Ground-state energy in 11 dimensions of jellium with the logarithmic repulsion −ln r

Identical classical particles lie in 11 dimensions at mean density 1, with the pair energy v(r) = −ln r. A uniform neutralizing background removes the k = 0 Fourier component. Bound e₀, the infimum of the energy per particle e over all periodic configurations, with any cell and any number of particles in it.

Bounds are rounded outwards (lower ones down, upper ones up). Gaps come from the printed bounds, and shares of the slack are rounded so that they add up.

The potential is a mixture of Gaussians, v = ∫ exp(−τr²) dμ with dμ = dτ/(2τ), up to a constant. Each is positive and has a positive transform, so it contributes at least the larger of 0 and [(π/τ)^(11/2) − 1]/2, before the background is subtracted. So split v at τ = π into the narrow part s = ½E₁(πr²) and the wide part w, with ŵ(k) = ∫₀^π (π/τ)^(11/2) exp(−π²k²/τ) dμ. Poisson summation gives
e = b + ½ Σ n s(r) + ½ Σ m ŵ(k),
where n is the mean number of partners at distance r, m ≥ 0 is the Bragg intensity at |k| > 0 (1 for each reciprocal vector of a lattice), and transforms use exp(−2πik·x). Both sums are nonnegative, as in Onsager's argument, so e₀ ≥ b = [−ŝ(0) − w(0)]/2 ≈ (−0.090909 − 0.860973)/2, which rounds down to −0.475941.

The lowest six of 10 crystals, with both sums taken over all shells and their tails bounded:
crystal | first two r (n) | ½ Σ n s | first two k (m) | ½ Σ m ŵ | e, at most
A₁₁⁺³ | 1.396 (132), 1.612 (990) | 0.018539 | 1.433 (132), 1.52 (440) | 0.043164 | −0.41423
A₁₁⁺⁴ | 1.433 (132), 1.52 (440) | 0.01831 | 1.396 (132), 1.612 (990) | 0.04495 | −0.41268
D₁₁⁺ | 1.414 (220), 1.658 (1024) | 0.019471 | 1.414 (220), 1.658 (1024) | 0.047933 | −0.40853
A₁₁⁺² | 1.345 (132), 1.648 (924) | 0.02269 | 1.357 (132), 1.487 (132) | 0.05958 | −0.39367
A₁₁⁺⁶ | 1.357 (132), 1.487 (132) | 0.02248 | 1.345 (132), 1.648 (924) | 0.06135 | −0.39211
D₁₁* | 1.065 (22), 1.506 (220) | 0.04431 | 1.328 (220), 1.878 (5302) | 0.10538 | −0.32625

The sums can't both be small. For any radial Schwartz function g, Σ n g(r) − Σ m ĝ(k) = ĝ(0) − g(0), so g ≤ s and ĝ ≥ −ŵ give Cohn and Kumar's bound e₀ ≥ b + [ĝ(0) − g(0)]/2. One shell, the same in r and k, satisfies this identity for every cubic in x = πr² times e⁻ˣ if 8x² − 90x + 195 = 0 and n = m = eˣ/((4/11)x − 1). The larger root is x = 8.320, so r = 1.6274 and n = 2028. A cubic can thus gain at most (2028/2)(1.319×10⁻⁵ + 2.706×10⁻⁵), which rounds up to 0.0409. With x = πr² and y = πk², the transform takes x, x², x³ times e⁻ˣ to 5.5 − y, 35.75 − 13y + y², 268.125 − 146.25y + 22.5y² − y³ times e⁻ʸ. So
g = (−0.0817 − 0.00793x + 0.00871x² − 0.000698x³) e⁻ˣ has
ĝ = (−0.00108375 − 0.0032175y − 0.006995y² + 0.000698y³) e⁻ʸ.
Interval arithmetic proves both inequalities for this pair, which gains 0.040308125: e₀ ≥ −0.436.

Optimized polynomials, verified in the same way. Gaps are relative to the unit coupling. The shells (uncertified) are the first with a weight over 0.001 in the relaxed optimum, the cheapest n, m ≥ 0 that obey Poisson's formula to that degree. No configuration need have them.
degree | r (n) | k (m) | lower bound | gap | seconds
3 | 1.627 (2028) | 1.627 (2028) | −0.4352 | 2.1% | 0.1
7 | 1.567 (1186), 2.191 (3.42×10⁴) | 1.567 (1186), 2.191 (3.42×10⁴) | −0.4267 | 1.2% | 0.1
11 | 1.552 (1038), 2.119 (2.03×10⁴) | 1.552 (1038), 2.12 (2.03×10⁴) | −0.4247 | 1.0% | 0.2
19 | 1.547 (991), 2.093 (1.65×10⁴) | 1.548 (991), 2.093 (1.65×10⁴) | −0.42394 | 0.97% | 0.2
31 | 1.547 (986), 2.089 (1.60×10⁴) | 1.547 (986), 2.089 (1.60×10⁴) | −0.42388 | 0.97% | 0.3
So −0.42388 ≤ e₀ ≤ −0.41423.

On the A₁₁⁺³ crystal, the slack n (s − g)/2 or m (ŵ + ĝ)/2 of the last g is shared as 37.9% at r = 1.396, 7.8% at r = 1.612, 3.5% at r = 1.974, 26.6% at k = 1.433, 2.2% at k = 1.52, 17.6% at k = 1.755 and 4.4% farther out.